The bottom of a frustrated band on an infinite decorated chain of four sites per cell

The operator cᵢ† puts a particle on site i. H is the sum of h over all shifts of the site numbers by multiples of 4. Enclose the lowest one-particle energy E₀ for
  (a) h = (−c₁†c₂ + c₁†c₃ − 2c₂†c₄ + c₃†c₅ − 2c₃†c₆ − 2c₃†c₈ − c₄†c₆ + c₄†c₇ + h.c.) + 2c₃†c₃
  (b) h = (−c₁†c₂ − 2c₁†c₃ + c₂†c₄ + c₃†c₅ − 2c₃†c₆ + c₃†c₈ − 2c₄†c₆ − 2c₄†c₇ + h.c.) + 2c₁†c₁
  (c) h = (−c₁†c₂ + c₁†c₃ + 2c₂†c₄ + 2c₃†c₅ − c₃†c₆ + c₃†c₈ − c₄†c₆ + 2c₄†c₇ + h.c.) + 2c₁†c₁ + c₂†c₂ − c₃†c₃ − c₄†c₄
  (d) h = (c₁†c₂ − c₁†c₃ − 2c₂†c₄ − 2c₃†c₅ − c₃†c₆ − 2c₃†c₈ − 2c₄†c₆ − 2c₄†c₇ + h.c.) + 2c₁†c₁ − c₂†c₂ + 2c₃†c₃ + c₄†c₄

Bounds, including intermediate ones, are rounded outwards (lower ones down, upper ones up). Percentages come from the rounded numbers as printed.

(a) For amplitudes that gain a phase z = exp(ik) per cell, H becomes
  [0, −1, 1 + z⁻¹, 0]
  [−1, 0, −2z⁻¹, −2 − z⁻¹]
  [1 + z, −2z, 2, −2z + z⁻¹]
  [0, −2 − z, −2z⁻¹ + z, 0]
Making every hopping negative can only lower E₀, as replacing ψ by |ψ| shows. The least ratio Hψ/ψ of any positive ψ is then a lower bound (Barta). With all hoppings negative and z = 1, (3, 6, 5, 6) goes to (−16, −31, −26, −33), so E₀ ≥ −11/2 = −5.5.

With the true signs, and x = cos k in [−1, 1], the leading minors of H + 4.4 are
  4.4
  18.36
  −4.8x + 95.104 ≥ 90.304, least at x = 1
  225.28x² − 127.36x + 22.8176 ≥ 4.8171, least at x ≈ 0.283
The last is never negative and the others are positive, so by Sylvester's criterion E₀ ≥ −4.4. But det(H + 4.3) = 216.72x² − 121.34x + 0.0041 is −16.8931 at x = 0.3, so a level lies below −4.3.

Hence −4.4 ≤ E₀ ≤ −4.3, a gap of 2.1% of the upper bound's depth below the spectrum's mean (at 1/2). Numerically (uncertified) E₀ ≈ −4.3788, so the upper bound has 79% of the slack.

(b) Now H(z) is
  [2, −1, −2 + z⁻¹, 0]
  [−1, 0, −2z⁻¹, 1 − 2z⁻¹]
  [−2 + z, −2z, 0, z − 2z⁻¹]
  [0, 1 − 2z, z⁻¹ − 2z, 0]
With all hoppings negative and z = 1, (4, 7, 8, 8) goes to (−23, −44, −50, −45), so E₀ ≥ −44/7 ≥ −6.29.

With the true signs, the leading minors of H + 4.9 are
  6.9
  32.81
  11.6x + 112.669 ≥ 101.069, least at x = −1
  396.88x² + 104.88x + 11.9381 ≥ 5.0091, least at x ≈ −0.132
So E₀ ≥ −4.9. But det(H + 4.8) = 385.92x² + 97.92x − 20.1344 is −26.0672 at x = −0.1, so a level lies below −4.8.

Hence −4.9 ≤ E₀ ≤ −4.8, a gap of 1.9% of the upper bound's depth below the spectrum's mean (at 1/2). Numerically E₀ ≈ −4.8846, so the upper bound has 85% of the slack.

(c) Now H(z) is
  [2, −1, 1 + 2z⁻¹, 0]
  [−1, 1, −z⁻¹, 2 − z⁻¹]
  [1 + 2z, −z, −1, z + 2z⁻¹]
  [0, 2 − z, z⁻¹ + 2z, −1]
With all hoppings negative and z = 1, (3, 4, 6, 6) goes to (−16, −23, −37, −36), so E₀ ≥ −37/6 ≥ −6.17.

With the true signs, the leading minors of H + 5.4 are
  7.4
  46.36
  −23.6x + 168.584 ≥ 144.984, least at x = 1
  −477.28x² + 70.8x + 577.2096 ≥ 29.1296, least at x = −1
So E₀ ≥ −5.4. But det(H + 5.3) = −464.72x² + 69.6x + 524.4851 is −9.8349 at x = −1, so a level lies below −5.3.

Hence −5.4 ≤ E₀ ≤ −5.3, a gap of 1.8% of the upper bound's depth below the spectrum's mean (at 1/4). Numerically E₀ ≈ −5.3260, so the lower bound has 74% of the slack.

(d) Now H(z) is
  [2, 1, −1 − 2z⁻¹, 0]
  [1, −1, −z⁻¹, −2 − 2z⁻¹]
  [−1 − 2z, −z, 2, −2z − 2z⁻¹]
  [0, −2 − 2z, −2z⁻¹ − 2z, 1]
With all hoppings negative and z = 1, (4, 9, 7, 9) goes to (−22, −56, −43, −55), so E₀ ≥ −56/9 ≥ −6.23.

With the true signs, the leading minors of H + 5.7 are
  7.7
  35.19
  −16.8x + 243.763 ≥ 226.963, least at x = 1
  −606.24x² − 590.08x + 1198.8921 ≥ 2.5721, least at x = 1
So E₀ ≥ −5.7. But det(H + 5.6) = −584.96x² − 571.92x + 1105.7936 is −51.0864 at x = 1, so a level lies below −5.6.

Hence −5.7 ≤ E₀ ≤ −5.6, a gap of 1.5% of the upper bound's depth below the spectrum's mean (at 1). Numerically E₀ ≈ −5.6954, so the upper bound has 95% of the slack.